A pentagon in the magnetic field B = 3

The vertices are (0, 0), (3, 1), (3, 2), (2, 3) and (0, 2). Bound the lowest eigenvalue λ₁ of the continuum (−i∇ − A)², with curl A = B and hard walls.

Bounds, including that on |A|, are rounded outwards (lower ones down, upper ones up). Percentages come from the printed bounds.

The flux is 3×6/2π = 2.86 quanta. Take A = B(0.1x − 0.6y + 0.8, 0.4x − 0.1y − 0.4).

corner | A/B | squared
(0, 0) | (0.8, −0.4) | 0.8
(3, 1) | (0.5, 0.7) | 0.74
(3, 2) | (−0.1, 0.6) | 0.37
(2, 3) | (−0.8, 0.1) | 0.65
(0, 2) | (−0.4, −0.6) | 0.52

So |A| ≤ 0.895B, and by the triangle inequality no √λₙ moves faster than 0.895 per unit of B. If the bound so carried for level n exceeds Ritz value n − 1, Lehmann–Goerisch restores tight lower bounds below n. Each step thus spends at least one level. At B = 0, where Lehmann–Goerisch starts the chain from Liu's bound on a higher level, 3.4836 ≤ λ₁ ≤ 3.4837. Each row carries one bound to the next field, checks it against the Ritz value below it, and encloses λ₁ there.

at the old B | new B | carried bound | Ritz | λ₁
λ₁₈ ≥ 47.88 | 0.34 | (√47.88 − 0.3043)² ≥ 43.76 | λ₁₇ ≤ 43.36 | 3.494 to 3.495
λ₁₆ ≥ 42.34 | 0.56 | (√42.34 − 0.1969)² ≥ 39.81 | λ₁₅ ≤ 39.51 | 3.512 to 3.513
λ₁₅ ≥ 39.15 | 0.62 | (√39.15 − 0.0537)² ≥ 38.48 | λ₁₄ ≤ 38.13 | 3.518 to 3.519
λ₁₄ ≥ 37.86 | 0.68 | (√37.86 − 0.0537)² ≥ 37.20 | λ₁₃ ≤ 37.02 | 3.525 to 3.526
λ₁₃ ≥ 36.67 | 0.96 | (√36.67 − 0.2506)² ≥ 33.69 | λ₁₂ ≤ 33.36 | 3.566 to 3.567
λ₁₂ ≥ 33.20 | 1.3 | (√33.20 − 0.3043)² ≥ 29.78 | λ₁₁ ≤ 29.62 | 3.635 to 3.636
λ₁₁ ≥ 29.37 | 1.46 | (√29.37 − 0.1432)² ≥ 27.83 | λ₁₀ ≤ 27.61 | 3.675 to 3.676
λ₁₀ ≥ 27.51 | 1.64 | (√27.51 − 0.1611)² ≥ 25.84 | λ₉ ≤ 25.67 | 3.724 to 3.725
λ₉ ≥ 25.57 | 1.9 | (√25.57 − 0.2327)² ≥ 23.27 | λ₈ ≤ 23.11 | 3.805 to 3.806
λ₈ ≥ 23.06 | 2.1 | (√23.06 − 0.179)² ≥ 21.37 | λ₇ ≤ 21.27 | 3.876 to 3.877
λ₇ ≥ 21.13 | 2.52 | (√21.13 − 0.3759)² ≥ 17.81 | λ₆ ≤ 17.61 | 4.044 to 4.045
λ₆ ≥ 17.58 | 2.88 | (√17.58 − 0.3222)² ≥ 14.98 | λ₅ ≤ 14.82 | 4.210 to 4.211
λ₅ ≥ 14.78 | 3 | (√14.78 − 0.1074)² ≥ 13.96 | λ₄ ≤ 13.24 | 4.27040 to 4.27045

After 13 steps with 511 quintic functions (1.5 s), 4.27040 ≤ λ₁ ≤ 4.27045, a width of 0.0064% of the magnetic shift, which is about 4.27045 − 3.4836 = 0.78685. Also 6.548 ≤ λ₂ ≤ 6.550 and 10.01 ≤ λ₃ ≤ 10.02. The Landau bound λ₁ ≥ B reaches 70% of λ₁, and the diamagnetic bound, which is the field-free 3.4836, reaches 82%. Uncertified, the field-free state has the position covariance C ≈ [0.261, 0.052; 0.052, 0.159], so its shift B² det C/tr C ≈ 0.831 in the best linear gauge is 1.06 times the true one.